Proving Temple's hypothesis for ¹A₁′, ³A₂″ and ³E′ in two electrons on five charges 3/4 (trigonal bipyramid, R = 2.5 bohr)

Two electrons move in the continuum around fixed point charges: X(1) and X(2) are the poles of a trigonal bipyramid with every edge R, and X(3), X(4) and X(5) go round its equator, where R = 2.5. In atomic units Ĥ = h₁ + h₂ + 1/r₁₂, with h = −∇²/2 − (3/4)/r_X(1) − (3/4)/r_X(2) − (3/4)/r_X(3) − (3/4)/r_X(4) − (3/4)/r_X(5). Energies omit the Coulomb energy among the centres, 9·(9/16)/2.5 + (9/16)/4.082 ≈ 2.163. The point group is D3h, with X(1) at (0, 0, 2.04) and X(3) at (1.44, 0, 0) and the others placed by symmetry. In each of the sectors ¹A₁′ (totally symmetric), ³A₂″ (transforming like z) and ³E′ (transforming like x), the levels are E₀ ≤ E₁ ≤ …, with each multiplet counted once. How much repulsion must a bound on E₁ keep for Temple's inequality to bound E₀?

Bounds are rounded outwards (lower ones and ρ down, upper ones up). Gaps and widths come from the printed numbers, and the gaps are rounded up.

For a normalized ψ of K symmetrized correlated Gaussians, λ = ⟨Ĥ⟩ is an upper bound and r = (Ĥ − λ)ψ is the residual. If λ < ρ ≤ E₁, then (Ĥ − E₀)(Ĥ − ρ) ≥ 0, which gives Temple's E₀ ≥ λ − ‖r‖²/(ρ − λ). Even with half its kinetic energy, h is certified to stay above −2. So with T the electrons' kinetic energy and any s > 0, Ĥ + c ≥ (T + s)/2 for c = 4 + s/2. Dividing the product by Ĥ + c discounts the residual's short wavelengths, and gives the weighted bound E₀ ≥ λ − μ(ρ + c)/(ρ − λ) for a certified μ ≥ 2⟨r|(T + s)⁻¹|r⟩. Both norms are rounded up far enough to cover the rounding of λ.

The states of h below −0.33 are counted by the eigenvalues above 1 of its Birman–Schwinger kernel. Expanding that in 1425 Sturmians, with a bound on the rest, shows that eigenvalue number 30 is at most 0.961, so there are only 29: 6×a₁′ + 4×a₂″ + 6×e′ + 3×e″ + a₂′. Gaussian orbitals |i⟩ approximate those, and 2×a₁′ + e″ + e′ more, marked °, allow for correlation. Bounds on their residuals prove h ≥ Σ eᵢ|i⟩⟨i| − 0.33(1 − P), where P projects on all 35. These are the main ones used below, with their radius about the centre of charge, their mean inverse distance from each kind of centre (which shows where they sit) and their e:

orbital | √⟨r²⟩ | ⟨1/r_X(1)⟩ | ⟨1/r_X(3)⟩ | e
1a₁′ | 1.73 | 0.49 | 0.61 | −1.6943
1a₂″ | 2.39 | 0.63 | 0.42 | −1.2568
1e′ | 2.26 | 0.38 | 0.58 | −1.1813
2a₁′ | 2.89 | 0.56 | 0.40 | −0.9271
3a₁′ | 3.6 | 0.31 | 0.34 | −0.7743
2e′ | 3.5 | 0.29 | 0.37 | −0.6995
2a₂″ | 4.8 | 0.29 | 0.25 | −0.6014
3e′ | 4.8 | 0.24 | 0.28 | −0.5881
3a₂″ | 4.5 | 0.30 | 0.26 | −0.4767
4a₁′ | 6.0 | 0.24 | 0.22 | −0.4763
4e′ | 5.0 | 0.25 | 0.23 | −0.4494
5e′ | 6.6 | 0.18 | 0.21 | −0.4043
4a₂″ | 8.1 | 0.17 | 0.16 | −0.3579
7e′° | 4.5 | 0.31 | 0.49 | −0.1809

Without repulsion a configuration has its bare energy, the sum of its e. A state with an electron outside P is only known to lie above −1.6943 − 0.33 = −2.0243, a ceiling on every bound from these orbitals. Bazley's projection restores part of the repulsion: by Cauchy–Schwarz, 1/r₁₂ is at least the operator that is (Q r₁₂ Q)⁻¹ on a set Q of configurations and 0 elsewhere, so that replacement lowers every level. A bound is set either by an eigenvalue of the matrix inside Q or by something left outside. Q starts from the lowest two configurations. Each later step adds the lowest one outside if that holds the bound down, and otherwise the one that gains most at that step. The first few give a certificate: with their bare energies D on a diagonal and a rounded matrix M ≥ Q r₁₂ Q, completing squares in D + M⁻¹ − x leaves as many negative ones as there are eigenvalues below x. That is done with the exact M⁻¹ and shown rounded, without terms under 0.0005, and rounding M and x can leave it a little below the table's row for the same configurations. The conclusions use each table's last row, and not these short certificates. Each table also shows how far below λ the two bounds on E₀ fall with that ρ, rounded up.

¹A₁′ has 8·9/2 (a₁′⊗a₁′) + 4·5/2 (a₂″⊗a₂″) + 7·8/2 (e′⊗e′) + 4·5/2 (e″⊗e″) + 1·2/2 (a₂′⊗a₂′) = 85 configurations. With K = 128 (67 s), λ = −2.88846001, ‖r‖² = 0.00444, s = 0.5, c = 4.25 and μ = 2.99×10⁻⁶.

added to Q | its bare energy | ρ set by | ρ | ρ − λ | Temple gap | weighted gap
nothing |  | 1a₁′ 2a₁′ | −2.622 | 0.26646001 | 0.0167 | 0.00001827
(1a₁′)² | −1.6943 − 1.6943 = −3.3886 | 1a₁′ 2a₁′ | −2.622 | 0.26646001 | 0.0167 | 0.00001827
1a₁′ 2a₁′ | −1.6943 − 0.9271 = −2.6214 | (1a₂″)² | −2.514 | 0.37446001 | 0.0119 | 0.00001387
(1a₂″)² | −1.2568 − 1.2568 = −2.5136 | 1a₁′ 3a₁′ | −2.469 | 0.41946001 | 0.0106 | 0.00001270
1a₁′ 3a₁′ | −1.6943 − 0.7743 = −2.4686 | (1e′)² | −2.363 | 0.52546001 | 0.00845 | 0.00001074
(1e′)² | −1.1813 − 1.1813 = −2.3626 | Q's matrix | −2.310 | 0.57846001 | 0.00768 | 0.00001003
(2a₁′)² | −0.9271 − 0.9271 = −1.8542 | Q's matrix | −2.307 | 0.58146001 | 0.00764 | 0.00001000
all 85 |  | Q's matrix | −2.294 | 0.59446001 | 0.00747 | 0.00000984

Dropping the repulsion already gives ρ > λ. For the first three, with x = −2.311:

rows of M | rows of M⁻¹, to four decimals | diagonal of D + M⁻¹ − x
2.26  −0.35  0.40 | 0.4574  0.0395  −0.0499 | −0.6202
−0.35  3.07  −0.78 | 0.0395  0.3518  0.0848 | 0.0414
0.40  −0.78  3.05 | −0.0499  0.0848  0.3561 | 0.1535

The quadratic form is about −0.620(v₁ − 0.064v₂ + 0.080v₃)² + 0.158(v₃ + 0.518v₂)² + 0.0016v₂². Outside Q nothing is below 1a₁′ 3a₁′ at −2.4686, so E₁ ≥ −2.4686.

³A₂″ has 8·4 (a₁′⊗a₂″) + 7·4 (e′⊗e″) = 60 configurations. With K = 128 (75 s), λ = −2.6061896, ‖r‖² = 0.00488, s = 1, c = 4.5 and μ = 2.51×10⁻⁶.

added to Q | its bare energy | ρ set by | ρ | ρ − λ | Temple gap | weighted gap
nothing |  | 1a₁′ 2a₂″ | −2.296 | 0.3101896 | 0.0158 | 0.0000179
1a₁′ 1a₂″ | −1.6943 − 1.2568 = −2.9511 | 1a₁′ 2a₂″ | −2.296 | 0.3101896 | 0.0158 | 0.0000179
1a₁′ 2a₂″ | −1.6943 − 0.6014 = −2.2957 | 1a₂″ 2a₁′ | −2.184 | 0.4221896 | 0.0116 | 0.0000138
1a₂″ 2a₁′ | −1.2568 − 0.9271 = −2.1839 | 1a₁′ 3a₂″ | −2.171 | 0.4351896 | 0.0113 | 0.0000135
1a₁′ 3a₂″ | −1.6943 − 0.4767 = −2.1710 | Q's matrix | −2.084 | 0.5221896 | 0.00935 | 0.0000117
1a₂″ 4a₁′ | −1.2568 − 0.4763 = −1.7331 | Q's matrix | −2.082 | 0.5241896 | 0.00931 | 0.0000116
1a₁′ 4a₂″ | −1.6943 − 0.3579 = −2.0522 | Q's matrix | −2.080 | 0.5261896 | 0.00928 | 0.0000116
all 60 |  | Q's matrix | −2.077 | 0.5291896 | 0.00923 | 0.0000115

Dropping the repulsion already gives ρ > λ. For the first three, with x = −2.085:

rows of M | rows of M⁻¹, to four decimals | diagonal of D + M⁻¹ − x
3.14  −0.46  −0.69 | 0.3345  0.0291  0.0536 | −0.5316
−0.46  4.83  0.25 | 0.0291  0.2102  −0.0078 | −0.0005
−0.69  0.25  4.17 | 0.0536  −0.0078  0.2491 | 0.1502

The quadratic form is about −0.532(v₁ − 0.055v₂ − 0.101v₃)² + 0.156(v₃ − 0.031v₂)² + 0.0010v₂². Outside Q nothing is below 1a₁′ 3a₂″ at −2.1710, so E₁ ≥ −2.171.

³E′ has 8·7 (a₁′⊗e′) + 4·4 (a₂″⊗e″) + 7·6/2 (e′⊗e′) + 7·1 (e′⊗a₂′) + 4·3/2 (e″⊗e″) = 106 configurations. With K = 128 (73 s), λ = −2.5135928, ‖r‖² = 0.00809, s = 1, c = 4.5 and μ = 6.80×10⁻⁶.

added to Q | its bare energy | ρ set by | ρ | ρ − λ | Temple gap | weighted gap
nothing |  | 1a₁′ 2e′ | −2.394 | 0.1195928 | 0.0677 | 0.0001198
1a₁′ 1e′ | −1.6943 − 1.1813 = −2.8756 | 1a₁′ 2e′ | −2.394 | 0.1195928 | 0.0677 | 0.0001198
1a₁′ 2e′ | −1.6943 − 0.6995 = −2.3938 | 1a₁′ 3e′ | −2.283 | 0.2305928 | 0.0351 | 0.0000654
1a₁′ 3e′ | −1.6943 − 0.5881 = −2.2824 | 1a₁′ 4e′ | −2.144 | 0.3695928 | 0.0219 | 0.0000434
1a₁′ 4e′ | −1.6943 − 0.4494 = −2.1437 | Q's matrix | −2.119 | 0.3945928 | 0.0206 | 0.0000411
1a₁′ 7e′° | −1.6943 − 0.1809 = −1.8752 | Q's matrix | −2.117 | 0.3965928 | 0.0204 | 0.0000409
1a₁′ 5e′ | −1.6943 − 0.4043 = −2.0986 | Q's matrix | −2.116 | 0.3975928 | 0.0204 | 0.0000408
all 106 |  | Q's matrix | −2.109 | 0.4045928 | 0.0200 | 0.0000402

Dropping the repulsion already gives ρ > λ. For the first three, with x = −2.12:

rows of M | rows of M⁻¹, to four decimals | diagonal of D + M⁻¹ − x
3.00  −0.12  −0.47 | 0.3389  0.0099  0.0331 | −0.4167
−0.12  3.64  0.14 | 0.0099  0.2753  −0.0071 | 0.0015
−0.47  0.14  4.77 | 0.0331  −0.0071  0.2131 | 0.0507

The quadratic form is about −0.417(v₁ − 0.024v₂ − 0.079v₃)² + 0.0533(v₃ − 0.118v₂)² + 0.0010v₂². Outside Q nothing is below 1a₁′ 4e′ at −2.1437, so E₁ ≥ −2.1437.

Below, E₀ is enclosed by λ and the smallest gap. Separate Ritz calculations bound E₁ from above. The width of E₀'s enclosure is given relative to the ionization energy (the ion's ground energy, from a separate trial function, less this level's upper bound: −1.694 + 2.888 = 1.194 for ¹A₁′, −1.694 + 2.606 = 0.912 for ³A₂″, −1.694 + 2.513 = 0.819 for ³E′).

sector | leading configurations of E₀ → E₁ (uncertified) | E₀ | width | E₁ | E₁ − E₀
¹A₁′ | (1a₁′)² (94%) → 1a₁′ 2a₁′ (68%) | [−2.88846985, −2.88846001] | 0.00082% | [−2.294, −2.280] | [0.594, 0.609]
³A₂″ | 1a₁′ 1a₂″ (97%) → 1a₁′ 2a₂″ (89%) | [−2.6062011, −2.6061896] | 0.0013% | [−2.077, −2.068] | [0.529, 0.539]
³E′ | 1a₁′ 1e′ (97%) → 1a₁′ 2e′ (88%) | [−2.5136330, −2.5135928] | 0.0049% | [−2.109, −2.100] | [0.404, 0.414]

The second Ritz value of ψ's Gaussians, −2.273 in ¹A₁′, −2.059 in ³A₂″ and −2.060 in ³E′, is above E₁ and would be a false ρ. The lowest triplet is ³A₂″, as the same methods give ³E′ ≥ −2.5136330, ³A₁′ ≥ −2.2943, ³E″ ≥ −2.1177 and at least −2.0243 in every other sector.